50 bosons on Haldane's sphere at 2l = 7 with Coulomb repulsion

N = 50 bosons share the 8 orbitals of one Landau level on a sphere, a finite shell with l = 7/2. That is one flux quantum below the value 2l = (1/5) N − 2 of the Read–Rezayi ν = 5 state. With n_m the number of pairs of angular momentum 2l − m (m even), and Haldane's pseudopotentials V_m as coefficients,
H = 1.0012 n₀ + 0.4028 n₂ + 0.3187 n₄ + 0.29 n₆.
These are the rounded values for 1/r (in units of e²/εℓ) in the n = 0 Landau level, with r the chord in magnetic lengths ℓ and radius √(7/2). There is no neutralizing background. Bound the ground-state energy E.

Bounds are rounded outwards (lower ones down, upper ones up), and the certificate's constant down. Gaps come from the printed numbers.

The 4 numbers n_m ≥ 0 sum to 1225. Spread evenly over the pair states they give 767.32, the mean energy of all 2.6×10⁸ states. The occupations 13 0 0 0 28 0 0 9 of the L_z orbitals give E ≤ 666.45. An unrestricted condensate (60 ms) gives E ≤ 670.94. Gaps to the best upper bound are given as shares of the 100.87 gained below that mean.

Minimizing ⟨H⟩ over mean n_m, under conditions that every state obeys, bounds E from below. The rank-k density multipole has the square G_k = 50 + 2 Σ R_k(m) n_m ≥ 0, where the 6j symbol in R_k(m) = 8(−1)^m{7/2 7/2 7−m; 7/2 7/2 k} makes it a polynomial in x = (7 − m)(8 − m)/31.5 − 1: R₁ = x, R₂ = (63 x² + 2 x − 21)/40.
With G₁ alone, the minimum 517.59 has n₀ = 525/13 and n₂ ≈ 1184.62, where R₁ ≈ 0.778, −0.048 and G₁ = 0. Dually, with rounded multipliers, every V_m ≥ 0.4373 + 0.7250 R₁, and Σ R_k n_m ≥ −25, so E ≥ 1225·0.4373 − 25·0.7250 ≥ 517.56.
With G₁ and G₂ alone, the minimum 645.33 has n₀ ≈ 299.15, n₂ ≈ 685.58 and n₆ ≈ 240.28, where R₂ ≈ 0.467, −0.524, 0.810 and G₁ = G₂ = 0. Dually, again with rounded multipliers, every V_m ≥ 0.5406 + 0.4592 R₁ + 0.2215 R₂, so E ≥ 1225·0.5406 − 25·0.6807 ≥ 645.21.
With G₁, …, G₃ alone, the minimum 650.03 has n₀ ≈ 310.79, n₂ ≈ 630.69, n₄ ≈ 90.81 and n₆ ≈ 192.71, where R₃ ≈ 0.212, −0.013, 0.403, −0.619 and G₁ = G₂ = G₃ = 0.
Each row gives the bound, and the multipole that its minimum violates most, both from unrounded n_m.
conditions | E ≥ | gap | worst multipole | time
G_k, k ≤ 1 | 517.59 | 148% | G₂ = −1153 | <1 ms
G_k, k ≤ 2 | 645.33 | 21% | G₃ = −138 | <1 ms
G_k, k ≤ 3 | 650.03 | 16% | all ≥ 0 | <1 ms
Onsager's choice, subtracting the potential's own multipole expansion, gives 634.12 (gap 32%).

A rounded certificate for the full linear program subtracts
0.214 G₁ + 0.116 G₂ + 0.034 G₃
from H, leaving the constant −18.200000 and pair energies ≥ 0.545111. So E ≥ 1225·0.545111 − 18.200000 ≥ 649.56. The best trial state's excess of 16.89 over that sits, by unrounded values, in G₁ (41%), G₃ (32%) and G₂ (24%), with the other 3% in smaller terms. The unrounded certificate, which isn't printed, proves the stronger 650.03.

In all, 650.03 ≤ E ≤ 666.45, with the lower bound from the unrounded certificate.

The mean n_m at each optimum, and the structure factor from all the unrounded n_m (uncertified):
m | x | spread evenly | linear program | best trial
0 | 0.78 | 510.42 | 310.79 | 342.18
2 | −0.05 | 374.31 | 630.69 | 553.20
4 | −0.62 | 238.19 | 90.81 | 189.37
6 | −0.94 | 102.08 | 192.71 | 140.25
G_k/50 for k = 1, …, 7, linear program: 0, 0, 0, 14.35, 9.94, 3.45, 8.18.
Best trial: 0.65, 0.70, 3.19, 10.57, 8.88, 5.80, 7.33.

Adding ⟨H⟩ ≤ 666.45 and extremizing each quantity proves that every ground state has 310.78 ≤ ⟨n₀⟩ ≤ 351.51, 438.75 ≤ ⟨n₂⟩ ≤ 637.88, 153.11 ≤ ⟨G₄⟩ ≤ 742.08 and G₁ ≤ 76.7. As L(L + 1) = 15.75 G₁, its angular momentum is L ≤ 34, out of a possible 175.